Saturation field of competing exchange on the star lattice, J = (1, −1)

Spins 1/2 sit on the infinite star lattice (3.12²). Its 2D cell has six sites (A1 to A6), and A6(0,−1) is A6 shifted by (0,−1) cells. Each cell's nine bonds form two symmetry classes:
class 1, J₁ = 1: A1–A2, A1–A3, A2–A3, A4–A5, A4–A6, A5–A6 (making triangles)
class 2, J₂ = −1: A1–A6(0,−1), A2–A4, A3–A5(−1,0) (making dimers)
H = Σ J Sᵢ·Sⱼ − h Σ Sᶻᵢ counts each bond once, with ħ = 1. Bound h*, the least h at which the fully polarized state is a ground state.

Bounds are rounded outwards (lower ones down, upper ones up), and a tiny safety margin can shift even round values. Gaps come from the printed bounds.

Let p₁, p₂ average the singlet projector Π = 1/4 − S·S by class, and n average ν = 1/2 − Sᶻ. A cell's energy exceeds the polarized state's by −6p₁ + 3p₂ + 6hn. Since 0 ≤ Πᵢⱼ ≤ νᵢ + νⱼ, and the antiferromagnetic couplings sum to 2 at A1, h* ≤ 2.

Give a magnon, or one flipped spin, the amplitudes u = −1, 0, 1, 0, 1, −1 on A1, A2, A3, A4, A5, A6 in every cell. A bond's Π is then (Δu)²/2, and by class Σ(Δu)² is 4 × 1² + 2 × 2² = 12 and 0. So h* ≥ 12/(2 × 4) = 3/2 = 1.5.

A search for compact bound states of two, three or four magnons found none that beats one magnon.

Spread the coefficients of −6p₁ + 3p₂ + 6hn over a cluster to make an operator W, perhaps with added terms whose weights cancel over equivalent places. If W ≥ 0, then summing its symmetry copies shows that no state lies below the polarized one, so h* ≤ h. Here is one of 6 clusters tried with tuned weights, the best trade-off of bound and simplicity in its size range:
I, A1 with its three neighbours: A1, A6(0,−1), A2, A3
The table has the best h at which a search by Newton's method certified each, to 0.001, with the number of free weights in brackets.
cluster | sites | equal weights | tuned weights | added pair terms | added three-site terms | gap relative to 1.500 | seconds
I | 4 | 2.001 | 1.501 (3) | 1.501 (5) | 1.501 (6) | 0.067% | 0.2

At h = 1.51, number the sites of I from 1 to 4 and share out these weights evenly:
Π, class 1, total −6: −4 over 1–3, 1–4; −2 over 3–4
Π, class 2, total 3: 3 over 1–2
ν, total 9.06: 3 over 1; 0 over 2; 6.06 over 3, 4
With 1 to 4 flipped spins, W's lowest levels are 0.0059, 0.30, 3.0, 9.1. Interval Cholesky factorization proves W ≥ 0.0059 outside the polarized state, where it vanishes, so h* ≤ 1.51. The table's 1.501 comes from a separate certificate at that h, with the weights tuned to seven decimals.

The best upper bound is the table's entry for I with tuned weights, whose certificate isn't printed. So 1.500 ≤ h* ≤ 1.501. The two sides are only 0.001 apart.